Exactly solvable pieces for the spin-1/2 Heisenberg model on a six-coordinated hexagonal net, J = (1, −1)

Spins 1/2 sit on an infinite six-coordinated hexagonal net. Its 3D cell has six sites (A1 to A6), and A2(0,−1,0) is A2 shifted by (0,−1,0) cells. Each cell's 18 bonds form two symmetry classes:
class 1, J₁ = 1: A1–A2, A1–A2(0,−1,0), A1–A5(1,0,1), A1–A5(0,−1,1), A2–A6, A2–A6(−1,0,0), A3–A4, A3–A4(0,1,0), A3–A6(−1,0,0), A3–A6(0,1,0), A4–A5, A4–A5(1,0,0) (making a connected net)
class 2, J₂ = −1: A1–A4(0,0,1), A1–A6, A2–A3, A2–A5(0,0,1), A3–A5, A4–A6 (making chains)
H = Σ J Sᵢ·Sⱼ counts each bond once, with ħ = 1. Bound the ground-state energy per site, e.

Decimal bounds are rounded outwards (lower ones down, upper ones up). Gaps and percentages come from the printed numbers.

Let cₖ be the mean of ⟨S·S⟩ over class k. The classes have 2 and 1 bonds per site, so e = 2c₁ − c₂. An operator inequality on a small piece, averaged over its symmetry copies, constrains c₁ and c₂ in any state. Minimizing e under such constraints gives a lower bound. A piece's sites are numbered as listed, and a sum of spins shares its letter with its quantum number.

Single bonds allow −3/4 ≤ c₁, c₂ ≤ 1/4, so e ≥ −7/4, with the optimum c = (−3/4, 1/4).

Stars.
(a) On the four-arm star {A1, A2, A2(0,−1,0), A5(1,0,1), A5(0,−1,1)}, K = S₂+S₃+S₄+S₅ and T = S₁+K give S₁·K = (1/2)T(T+1) − (1/2)K(K+1) − 3/8, with minimum −3/2 at (K, T) = (2, 3/2) (next −1 at (1, 1/2), then 0 at (0, 1/2)). Its four bonds of class 1 give 4c₁ ≥ −3/2, which the last optimum's −3 violates.
By c₂ ≤ 1/4 and (a), e = (−c₂) + (1/2)(4c₁) ≥ −1/4 − 3/4 = −1, now at c = (−3/8, 1/4).

Simplices.
(b) On the triangle {A1, A2, A6}, T = S₁+S₂+S₃ gives S₁·S₂ + S₁·S₃ + S₂·S₃ = (1/2)T(T+1) − 9/8, with minimum −3/4 at T = 1/2 (next 3/4 at 3/2). Its bonds 1–2, 2–3 (class 1) and 1–3 (class 2) give 2c₁ + c₂ ≥ −3/4, which the last optimum's −1/2 satisfies.
They gain nothing, as c = (−3/8, 1/4) still satisfies the one inequality kept for these pieces.

Complete multipartite pieces gain nothing, as c = (−3/8, 1/4) still satisfies the one inequality kept for these pieces: 2c₁ + 2c₂ ≥ −2, from equal weights on the square {A1, A2(1,0,0), A6, A5(1,0,1)} (opposite corners first).

Pieces with weighted inner bonds.
(c) On the 5-site piece {A1, A2, A5(1,0,1), A2(0,−1,0), A5(0,−1,1)}, K = S₄+S₅, L = S₂+S₃+K and T = S₁+L give 2S₁·L + S₄·S₅ = T(T+1) − L(L+1) + (1/2)K(K+1) − 3/2, with minimum −11/4 at (K, L, T) = (0, 1, 1/2) and (1, 2, 3/2) (next −7/4 at (1, 1, 1/2)). Its bonds 1–2, 1–3, 1–4, 1–5 (class 1) and 4–5 (class 2), counted with their weights, give 8c₁ + c₂ ≥ −11/4, which the last optimum's −11/4 just meets.
They gain nothing, as c = (−3/8, 1/4) still satisfies all 26 inequalities kept for these pieces. The others aren't listed here.

Trial states give upper bounds.
Put A2, A3 and A5 down and A1, A4 and A6 up in every cell. Then 12 of 12 and 0 of 6 bonds are antiparallel, so c = (−1/4, 1/4) and e ≤ −3/4 = −0.75.
On each antiparallel bond, with i up and j down, now apply exp(−2iθ SˣᵢSʸⱼ), and write s = sin θ, u = cos θ. These gates commute, and a partner of spin S shortens a site's mean spin by u^(2S). Summing 2S over a site's partners gives m = 4. With g = uᵐ⁻¹, a gated bond's ⟨S·S⟩ is multiplied by gᵢgⱼ + s(gᵢ + gⱼ), and any other's by u^(2S) for each partner that its ends don't share:
  c₁ = −(1/4)u⁶ − (1/2)su³
  c₂ = (1/4)u⁶
At s = 0.2, c ≈ (−0.3152, 0.2212) and e ≤ −0.8516.

Each row keeps the pieces above it, except in the last column. Gaps run from the exact fractions above to the −0.8516 of the gated state, relative to its magnitude.
pieces added | inequalities kept for these pieces (the strongest for each left side) | e ≥ | gap | e ≥ from these and single bonds
single bonds | 4 | −1.7500 | 105% | −1.7500
stars | 6 | −1.0000 | 17% | −1.0000
simplices | 1 | −1.0000 | 17% | −1.2500
complete multipartite pieces | 1 | −1.0000 | 17% | −1.7500
pieces with weighted inner bonds | 26 | −1.0000 | 17% | −1.0000
The last column also rests on:
  for simplices, e = 2(−c₂) + (2c₁ + c₂) ≥ −1/2 − 3/4 = −5/4
  for pieces with weighted inner bonds, e = (5/4)(−c₂) + (1/4)(8c₁ + c₂) ≥ −5/16 − 11/16 = −1
Of the inequalities kept in all rows together, 30 aren't printed above, as no bound in the table needs them.

So −1.0000 ≤ e ≤ −0.8516. The gated state leaves slack 0.0288 in c₂ ≤ 1/4 and 0.2392 in (a). Multiplied by 1 and 1/2, that is 19% and 81% of the gap of 0.1484. With e ≤ −0.8516, single bonds and the lettered inequalities force −0.375 ≤ c₁ ≤ −0.300; c₂ ≥ 0.131. Separable pairs have c₁ ≥ −1/4, so there are entangled bonds in class 1.